Bounds on the strength of the ¹A′ → ¹A″ line of H₂CNF

H₂CNF has a symmetric H₂C–N unit in the yz plane, with z pointing from C to N, and F turned about z by τ from the +y side. It has C–H = 1.10 Å, C–N = 1.27 Å, N–F = 1.39 Å, ∠HCN = 119°, ∠CNF = 109° and τ = 0°. Ĥ is the Coulomb Hamiltonian of 14 electrons (10 more are frozen) in 10 orbitals: 6a′² 7a′² 8a′² 1a″² 9a′² 10a′² 2a″² of Hartree–Fock (RHF) in cc-pVDZ, and the lowest 3 of the 5 virtual combinations closest to the STO-3G space. Its rounded integrals define a finite-basis problem, not the continuum one. Energies are in mEh, with totals counted from E(RHF) = −192.831 Eh. The Fock levels are 6a′ −857 (33% on C), 7a′ −720 (41% on F), 8a′ −706 (38% on F), 1a″ −684 (82% on F), 9a′ −597 (46% on F), 10a′ −491 (64% on N), 2a″ −459 (43% on N), 3a″ 220 (56% on C), 11a′ 356 (50% on N) and 12a′ 541 (55% on H). Percentages are uncertified weights of orbitals on sets of like atoms and, below, of vectors in excitations i → a of the RHF determinant (only the largest are listed). The active orbitals are then relaxed to minimize the mean energy of the two states below (CASSCF), and keep their names.

ψ₀ is the lowest of 2528 ¹A′ states and ψ₁ the lowest of 2422 ¹A″ states (in Cs), ω above it. Bound T = |⟨ψ₁|Σx|ψ₀⟩|, with the sum over electrons, in bohr, and this component's oscillator strength f = ⅔ωT² (ω in Eh), given sharp floors under the next level of each symmetry. The trial pairs φ₀, φ₁ start from the determinant with RHF's occupations and its best combination of single excitations (rank 0/1), and are improved by configuration interaction up to the given excitation ranks. Bounds are rounded outwards. Widths are taken from the printed bounds; other table entries, intermediate steps and diagnostics use unrounded values.

As an exception, the bounds on f come from the printed ones on T and ω. The sines s₀ and s₁ and the margin e are rounded up.

ψ₁ is 84% 10a′ → 3a″ and 6.6% 10a′ 2a″ → 3a″². The second levels, rounded down and proved by untimed Cholesky factorizations, are β = 280 for ¹A′ (56% 2a″ → 3a″) and 282 for ¹A″ (82% 9a′ → 3a″). Filling the highest eigenvalues of x in these orbitals, 0.77, 0.32, 0.08, 0, 0, 0 and 0, with 14 electrons gives ‖Σx‖ ≤ 2.4.

A trial state with mean energy E and spread σ is within an angle tan θ ≤ σ/(β − E) of its target; call the resulting sines s₀ and s₁. Let t = |⟨φ₁|Σx|φ₀⟩|, and let Δ_j = √(‖Σx φ_j‖² − t²) be the size of whatever else the operator makes of φ_j. Splitting each ψ along and across its φ, Cauchy–Schwarz puts T within e = s₁Δ₀ + s₀Δ₁ + s₀s₁‖Σx‖ of t cos θ₀ cos θ₁.

At rank 4/5, tan θ₀ ≤ 14.62/(280 + 86.20) and tan θ₁ ≤ 11.53/(282 − 145.30), so s₀ = 0.0399 and s₁ = 0.0841. There t = 0.2623, Δ₀ = 0.957 (80% 6a′ → 3a″ and 6.6% 8a′ → 3a″) and Δ₁ = 0.774 (64% 6a′ 10a′ → 3a″² and 5.7% 10a′² → 3a″²). So e = 0.0841×0.957 + 0.0399×0.774 + 0.0399×0.0841×2.4 ≈ 0.120, and T lies between 0.9957×0.2623 − e and 0.2623 + e, in [0.14, 0.39]. Temple's corrections σ²/(β − E) are 0.583 and 0.973, which put ω in [230.5, 232.1] about E₁ − E₀ = 231.50.
trial pair | dimensions | ms | t | Δ₀ | Δ₁ | s₀ | s₁ | T | ω | f
rank 0/1 | 1/9 | 0.3 | 0.2593 | 1.02 | 0.860 | 0.782 | 0.997 | [0, 3.9] | [−4229, 678] | ≤ 6.9
rank 2/3 | 136/580 | 15 | 0.2613 | 0.963 | 0.781 | 0.287 | 0.609 | [0, 1.5] | [153, 264] | [0, 0.40]
rank 3/4 | 604/1462 | 240 | 0.2626 | 0.961 | 0.774 | 0.249 | 0.266 | [0, 0.87] | [218, 253] | [0, 0.13]
rank 4/5 | 1528/2192 | 1100 | 0.2623 | 0.957 | 0.774 | 0.0399 | 0.0841 | [0.14, 0.39] | [230.5, 232.1] | [0.003, 0.024]
rank 5/6 | 2268/2422 | 2000 | 0.2624 | 0.956 | 0.774 | 0.0294 | <10⁻⁷ | [0.239, 0.286] | [231.49, 231.81] | [0.0088, 0.0127]

At rank 4/5, 67% of e comes from the upper state's angle alone; the upper state is 137 below its β, and the lower one 366. At rank 5/6, where one trial state is all but exact, T's interval, of first order in the errors, is 18% of its middle wide, while ω's, of second order, is 0.14%. This space has no diffuse or outer correlating orbitals, so the real line can lie far from the model's. The starting pair gives f = 0.0111, inside the enclosure.